The Hartree–Fock weight in trans-FNNF, from energy moments

FNNF is a chain F–N–N–F with dihedral angle τ (0° is cis), with its middle bond along z, lying in the yz plane when planar. It has F–N = 1.37 Å, N–N = 1.22 Å, ∠FNN = 106° and τ = 180°. Ĥ is the Coulomb Hamiltonian of 10 electrons (22 more are frozen) in 9 orbitals: 1bg² 6ag² 6bu² 2au² 7ag² of Hartree–Fock (RHF) in cc-pVDZ, and the span of their 4 most occupied MP2 natural virtuals. Its rounded integrals define a finite-basis problem, not the continuum one. Energies are in mEh, with totals counted from E(RHF) = −307.599 Eh. The Fock levels are 1bg −729 (96% on F), 6ag −690 (91% on F), 6bu −645 (63% on F), 2au −546 (64% on N), 7ag −544 (78% on N), 2bg 171 (95% on N), 7bu 349 (56% on N), 8ag 605 (70% on N) and 8bu 936. Percentages are uncertified weights of orbitals on sets of like atoms and, below, of vectors in excitations i → a of the RHF determinant (only the largest are listed).

ψ is the lowest of 1374 ¹Ag states (in C₂h), with energy E₀. Bound w = |⟨Φ|ψ⟩|², for the RHF determinant Φ, from its Lanczos coefficients a_k (diagonal) and b_k, which encode its energy moments, and a sharp floor under the second level. Bounds are rounded outwards. Widths are taken from the printed bounds; other table entries, intermediate steps and diagnostics use unrounded values.

As exceptions, (V/D)², the share of the variance and the share of the slack come from the printed numbers.

The second ¹Ag level (65% 6bu → 7bu), rounded down, is β = 477. A verified Cholesky factorization of Ĥ − β plus a rank-one term proves that only ψ lies below it (this step needs the whole matrix, and is not timed below). So w is Φ's whole weight below 477. These are the heaviest excitations in ψ, each with the norm V and mean energy D of its part of ĤΦ, and the first-order weight (V/D)² (all uncertified):
excitation | coupling V | energy D | (V/D)² | weight in ψ
2au² → 2bg² | 135 | 818 | 0.027 | 0.021
2au 7ag → 2bg 7bu | 70 | 1019 | 0.0047 | 0.0031
2au 7ag → 2bg 8bu | 108 | 1624 | 0.0044 | 0.0027
6bu 7ag → 7bu 8ag | 56 | 1625 | 0.0012 | 0.0019
6ag² → 7bu² | 67 | 1423 | 0.0022 | 0.0017

Their V² make up 49% of the variance, b₁² = 295.53². With a₁ = 0, Cantelli's inequality gives w ≥ 477²/(477² + 295.53²) ≈ 0.722. Next, a₂ = 1711.17, so the Ritz values are 855.585 ∓ √(855.585² + 295.53²) = −49.60 and 1760.77. As E₀ is below the first, averaging (Ĥ − 1760.77)² in Φ gives w ≤ (295.53² + 1760.77²)/1810.37² ≈ 0.973 (Gauss). For the other side, the pivots of the Lanczos matrix minus β start from d₁ = −477, with d₂ = 1711.17 − 477 + 295.53²/477 = 1417.3. Closing the chain with a* = β + b₂²/d₂ = 477 + 742.99²/1417.3 = 866.5 makes β an eigenvalue, with the levels −73, 477 and 2173.7 (Gauss–Radau) and the lowest eigenvector (1, −0.2470, 0.1953). No spectrum with these moments has less weight below β (Chebyshev–Markov–Stieltjes), so w ≥ 1/(1 + 0.2470² + 0.1953²) ≈ 0.909.

Repeating this for 10 steps (18 ms to find a_k and b_k), the lowest levels also enclose E₀ (Lehmann, Ritz). The last column uses the uncertified w = 0.95270:
k | a_k | b_k | d_k | a* | E₀ ≥ | E₀ ≤ | w ≥ | w ≤ | width/(1 − w)
1 | 0 | 296 | −477 | 294 | −183.1 | 0 | 0.722 | 1 | 5.9
2 | 1711 | 743 | 1417 | 867 | −73.0 | −49.6 | 0.909 | 0.973 | 1.4
3 | 2514 | 1356 | 1648 | 1593 | −62.6 | −56.2 | 0.939 | 0.963 | 0.51
4 | 3271 | 1608 | 1677 | 2018 | −60.5 | −58.3 | 0.9476 | 0.9568 | 0.19
5 | 4140 | 1866 | 2122 | 2118 | −59.74 | −59.05 | 0.9506 | 0.9544 | 0.080
6 | 4482 | 2060 | 2364 | 2272 | −59.51 | −59.26 | 0.9519 | 0.9535 | 0.034
7 | 4837 | 2197 | 2565 | 2358 | −59.427 | −59.339 | 0.95241 | 0.95303 | 0.013
8 | 4805 | 2274 | 2447 | 2590 | −59.400 | −59.366 | 0.95259 | 0.95286 | 0.0057
9 | 4686 | 2169 | 2096 | 2722 | −59.391 | −59.378 | 0.95266 | 0.95278 | 0.0025
10 | 4632 | 2158 | 1910 | 2915 | −59.3884 | −59.3835 | 0.952685 | 0.952732 | 0.00099

At k = 3, 57% of the slack is in the lower bound, whose spectrum puts 0.037 at 477. The true second level has 0.0013, and the heaviest excited levels have 0.0032 at 505 (60% 1bg → 2bg), 0.0022 at 687 (41% 7ag → 8ag) and 0.010 at 725 (53% 2au² → 2bg²), uncertified. Lowering β to 209 or 48 would leave w ≥ 0.891 or 0.667. Knowing E₀ = −59.39 would give Eckart's w ≥ 477/536.39 ≈ 0.889, and Gordon's w ≤ 1/(1 + (59.39/295.53)²) ≈ 0.962, and then [0.945, 0.956] at k = 2, [0.9506, 0.9534] at k = 3 and [0.95202, 0.95294] at k = 4.

Varying N–N, with new orbitals each time:
N–N | b₁ | a₂ | b₂ | β | w ≥ (Cantelli) | w at k = 2 | w later | heaviest excitation
1.10 Å | 311 | 2168 | 877 | 454 | 0.680 | [0.914, 0.981] | [0.9649, 0.9680] at k = 5 | 0.77% 2au² → 2bg²
1.22 Å | 296 | 1711 | 743 | 477 | 0.722 | [0.909, 0.973] | [0.9506, 0.9544] at k = 5 | 2.1% 2au² → 2bg²
1.30 Å | 313 | 1561 | 674 | 438 | 0.661 | [0.888, 0.965] | [0.9365, 0.9389] at k = 6 | 3.2% 2au² → 2bg²
1.50 Å | 374 | 1407 | 704 | 286 | 0.369 | [0.755, 0.942] | [0.8852, 0.8892] at k = 7 | 6.6% 2au² → 2bg²

So w falls at each step from 1.10 Å to 1.50 Å.